Barta's bound for the XXZ model on a 13-site fragment of the simple cubic lattice

For 13 spins 1/2, H = Σ (SᵢˣSⱼˣ + SᵢʸSⱼʸ + 0.5 SᵢᶻSⱼᶻ) over 19 bonds: 1–3, 1–7, 2–5, 2–9, 3–4, 3–10, 4–5, 4–6, 4–11, 5–12, 6–13, 7–8, 7–10, 8–9, 8–11, 9–12, 10–11, 11–12, 11–13. Bound the lowest energy E with total Sᶻ = 1/2, and the step from E to the lowest energy with Sᶻ = 3/2.

Bounds are rounded outwards (lower ones down, upper ones up) unless marked “about”, and the stars' minima are rounded down. Errors and the step's range come from the printed bounds.

Rotating the sublattice {3,5,6,7,9,11} by π about z (Marshall) makes every exchange element −1/2, so E ≥ min Hψ/ψ for any ψ > 0 on the 1716 configurations with 6 spins down. If a counts antiparallel bonds, ψ = 1 has Hψ/ψ = 2.375 − 0.75a. As a is at most 19 and averages 19×2×6×7/(13×12) = 133/13, −11.875 ≤ E ≤ −5.298.

Take ψ = tᵃ with t = 1.22. Exchanging an antiparallel bond's spins adds −½t^(the change in a) to the diagonal energy. The worst configuration at each a:
a | configurations | down spins of the worst | Hψ/ψ
19 | 1 | {3,5,6,7,9,11} | −2.375 − ½(t⁻² + 4t⁻³ + 7t⁻⁴ + 3t⁻⁵ + 3t⁻⁶ + t⁻⁷) ≥ −6.527
17 | 4 | {3,5,7,9,11,13} | −1.875 − ½(t² + 7t⁻³ + 9t⁻⁴) ≥ −6.578
16 | 9 | {1,5,6,9,10,11} | −1.625 − ½(2 + 2t⁻¹ + 4t⁻² + 5t⁻³ + 3t⁻⁴) ≥ −6.843
15 | 21 | {1,4,5,9,10,13} | −1.375 − ½(2 + 4t⁻¹ + 5t⁻² + 3t⁻³ + t⁻⁴) ≥ −6.746
14 | 61 | {3,4,5,7,9,13} | −1.125 − ½(t³ + t + 3 + 2t⁻¹ + 5t⁻² + 2t⁻³) ≥ −7.193
13 | 118 | {1,2,6,10,11,12} | −0.875 − ½(t² + t + 5 + 5t⁻¹ + t⁻²) ≥ −7.115
12 | 213 | {1,2,4,8,11,13} | −0.625 − ½(2t⁴ + 3 + 6t⁻¹ + t⁻²) ≥ −7.136
11 | 301 | {1,2,10,11,12,13} | −0.375 − ½(t⁵ + t⁴ + t² + 4 + 4t⁻¹) ≥ −7.218
10 | 367 | {2,3,10,11,12,13} | −0.125 − ½(2t⁴ + t³ + t² + 2t + 2 + 2t⁻¹) ≥ −7.033
9 | 306 | {5,7,10,11,12,13} | 0.125 − ½(2t⁴ + t³ + 2t² + 3t + 1) ≥ −6.817
8 | 182 | {2,7,8,10,11,13} | 0.375 − ½(t⁵ + 2t⁴ + t³ + 2t² + t + t⁻¹) ≥ −6.608
7 | 87 | {3,4,5,10,11,12} | 0.625 − ½(4t⁴ + 3t³) ≥ −6.530
6 | 36 | {1…6} | 0.875 − ½(t⁷ + 2t⁴ + 2t³ + t²) ≥ −5.912
5 | 10 | {3,4,6,10,11,13} | 1.125 − ½(t⁵ + 3t⁴ + t³) ≥ −4.458
So E ≥ −7.218. Raising t worsens the row a = 11, and lowering it a = 14. Numerically, those values of a hold 14% and 14% of the true state's weight.

For comparison, a star of d bonds with Sᶻ = m has its lowest level at −Δ/4 − ½√((d+1)²/4 + (Δ² − 1)m²) if |m| ≤ (d − 1)/2, where Δ = 0.5 is the zz coupling. Its polarized states, at Δd/4, lie higher. H is the sum of the stars of 2, 3 and 5 bonds around {3,5,6,7,9,11}, with the minima −0.125 − ½√(1.5² − 0.75×0.5²), −0.125 − 4/4 and −0.125 − 6/4, so E ≥ −0.844 − 4×1.125 − 1.625 = −6.969.

The eigenvector certifies −6.26665 ≤ E ≤ −6.26664. Barta's and Rayleigh's bounds, each optimized, with parameters counted after symmetry and errors relative to that upper end:
  tᵃ (1 parameter): −7.198 (15%) and −6.068 (3.2%)
  a factor per bond and site (20 parameters): −6.814 (8.7%) and −6.154 (1.8%)
  + pairs at distance 2 (37 parameters, 0.3 s): −6.554 (4.6%) and −6.246 (0.33%)
  + all pairs (45 parameters, 0.3 s): −6.507 (3.8%) and −6.249 (0.28%)
Rayleigh's best t is about 1.261, and at its unrounded value Barta's bound is about −7.6.

With 5 spins down, such functions give [−5.978, −5.7503]. So by them alone the step lies between −5.978 + 6.249 = 0.271 and −5.7503 + 6.507 = 0.7567. That sector's eigenvector certifies [−5.75912, −5.75911], and the two eigenvectors narrow the difference to [0.50752, 0.50754].